Bottom of the lowest band, from local energies, in a tetragonal lattice with space group P4̄b2

A particle in the infinite continuum has H = −∇² + V, where

V = 1.5 C₁ − C₂ − 0.8 C₃
C₁ = cos z
C₂ = cos 2x sin z − cos 2y sin z
C₃ = sin 2x sin y − sin x sin 2y

The coordinates are the phases bᵢ·r of the cell's reciprocal basis, so ∇² = ∂x² + ∂y² + 0.75∂z², with energies in units of ħ²b₁²/2m. Reciprocal vectors G = (h, j, l) have integer entries, and |G|² = h² + j² + 0.75l². Bound the least energy E₀, which is measured from V's mean.

Bounds are rounded outwards (lower ones down, upper ones up). Percentages come from the printed numbers.

Term by term V ≥ −(1.5×1 + 1×2 + 0.8×2) = −5.1, and subdividing the cell proves V ≥ v = −2.91. To improve on E₀ ≥ −2.91, write H = (∇ + ∇S)†·(∇ + ∇S) + ε, with S real and periodic. Here ε = V + ∇²S − |∇S|² is the local energy of exp(−S). The first term is nonnegative and annihilates exp(−S), so min ε ≤ E₀ ≤ max ε (Barta).

Build S from C₁, C₂ and C₃. Each symmetrized wave C below has −∇²C = tC, so its coefficient in ∇Cᵢ·∇Cⱼ is that in CᵢCⱼ times (tᵢ + tⱼ − t)/2.

wave | t | size at most
C₁ | 0.75 | 1
C₂ | 4.75 | 2
C₃ | 5 | 2
C₄ = cos x cos y | 2 | 1
C₅ = cos 2z | 3 | 1
C₆ = cos 2x + cos 2y | 4 | 2
C₇ = sin 2x sin y cos z − sin x sin 2y cos z | 5.75 | 2
C₈ = sin 2x sin y sin z + sin x sin 2y sin z | 5.75 | 2
C₉ = cos 2x sin 2z − cos 2y sin 2z | 7 | 2
C₁₀ = cos 2x cos 2y | 8 | 1
C₁₁ = cos 3x cos y + cos x cos 3y | 10 | 2
C₁₂ = cos 2x cos 2y cos 2z | 11 | 1
C₁₃ = sin 3x sin 2y sin z + sin 2x sin 3y sin z | 13.75 | 2
C₁₄ = cos 4x + cos 4y | 16 | 2
C₁₅ = sin 4x sin y sin z + sin x sin 4y sin z | 17.75 | 2
C₁₆ = cos 3x cos 3y | 18 | 1
C₁₇ = cos 4x cos 2z + cos 4y cos 2z | 19 | 2
C₁₈ = cos 4x cos 2y + cos 2x cos 4y | 20 | 2

C₁² = 1/2 + (1/2) C₅, so |∇C₁|² = 3/8 − (3/8) C₅
C₁C₂ = (1/2) C₉, so ∇C₁·∇C₂ = −(3/8) C₉
C₁C₃ = C₇, so ∇C₁·∇C₃ = 0
C₂² = 1/2 − (1/2) C₅ − C₁₀ + C₁₂ + (1/4) C₁₄ − (1/4) C₁₇, so |∇C₂|² = 19/8 − (13/8) C₅ − (3/4) C₁₀ − (3/4) C₁₂ − (13/16) C₁₄ + (19/16) C₁₇
C₂C₃ = (1/2) C₈ − (1/2) C₁₃ + (1/2) C₁₅, so ∇C₂·∇C₃ = C₈ + C₁₃ − 2 C₁₅
C₃² = 1/2 − (1/2) C₄ − (1/4) C₆ + (1/2) C₁₁ − (1/4) C₁₄ − (1/2) C₁₆ + (1/4) C₁₈, so |∇C₃|² = 5/2 − 2 C₄ − (3/4) C₆ + (3/4) C₁₄ + 2 C₁₆ − (5/4) C₁₈

For S = s₁C₁ + s₂C₂ + s₃C₃, ε has mean −0.375 s₁² − 2.375 s₂² − 2.5 s₃², and its terms include C₁ times 1.5 − 0.75 s₁, C₂ times −1 − 4.75 s₂ and C₃ times −0.8 − 5 s₃.

The coefficients 2, −4/19 and −0.16 would make ∇²S cancel V. Tuned for a term-by-term estimate, S = 0.29 C₁ − 0.21 C₂ − 0.16 C₃ gives
ε = −0.200275 + 1.2825 C₁ − 0.0025 C₂ + 0.0512 C₄ + 0.1032 C₅ + 0.0192 C₆ − 0.0672 C₈ − 0.045675 C₉ + 0.033075 C₁₀ + 0.033075 C₁₂ − 0.0672 C₁₃ + 0.01663125 C₁₄ + 0.1344 C₁₅ − 0.0512 C₁₆ − 0.05236875 C₁₇ + 0.032 C₁₈.
The waves add up to at most 2.4286 in size, so E₀ ≥ −2.629.

Tuned for the true minimum, S = 0.71 C₁ − 0.16 C₂ − 0.14 C₃ gives
ε = −0.2988375 + 0.9675 C₁ − 0.24 C₂ − 0.1 C₃ + 0.0392 C₄ + 0.2306375 C₅ + 0.0147 C₆ − 0.0448 C₈ − 0.0852 C₉ + 0.0192 C₁₀ + 0.0192 C₁₂ − 0.0448 C₁₃ + 0.0061 C₁₄ + 0.0896 C₁₅ − 0.0392 C₁₆ − 0.0304 C₁₇ + 0.0245 C₁₈.
Subdivision proves −1.209 ≤ ε ≤ 1.13 everywhere.

Since min ε is concave in S, it can be maximized numerically, and then proved by subdivision. The listed waves join S in order of their terms' sizes in the last ε above. The shortfall is measured from the upper end of −0.9305 ≤ E₀ ≤ −0.9304, which Ritz's method and a Schur complement give in 471 fully symmetric functions (the ground state is positive, so it has that symmetry).

waves in S | rounded coefficients of C₁, C₂, C₃ | E₀ ≥ | relative shortfall | time
C₁, C₂ and C₃ | 0.71, −0.17, −0.14 | −1.209 | 30% | 0.1 s
+ C₅, C₁₅ | 0.96, −0.17, −0.15 | −1.117 | 20% | 0.5 s
+ C₈, C₉, C₁₃ | 1.0, −0.19, −0.15 | −1.076 | 16% | 1.7 s
+ C₄, C₆, C₁₆, C₁₇, C₁₈ | 1.1, −0.19, −0.16 | −0.989 | 6.3% | 0.8 s
+ C₇, C₁₀, C₁₁, C₁₂, C₁₄ | 1.1, −0.19, −0.16 | −0.974 | 4.7% | 1.1 s
+ 18 more from the previous row's ε | 1.2, −0.20, −0.16 | −0.951 | 2.2% | 1.8 s

Add one wave to C₁, C₂ and C₃ and optimize again, for six of the 15 others. C₅ with a rounded coefficient of 0.048 gives E₀ ≥ −1.147 (removing 22% of the shortfall), C₈ with −0.0038 gives −1.187 (7.9%) and C₁₅ with 0.0050 gives −1.146 (23%). C₉, C₁₃ and C₁₇ each remove little or nothing.

Second-order perturbation theory gives −1.5²×(1/2)/0.75 − 1²×(1/2)/4.75 − 0.8²×(1/2)/5 ≈ −1.669, which is provably too low, by about 79% of |E₀|.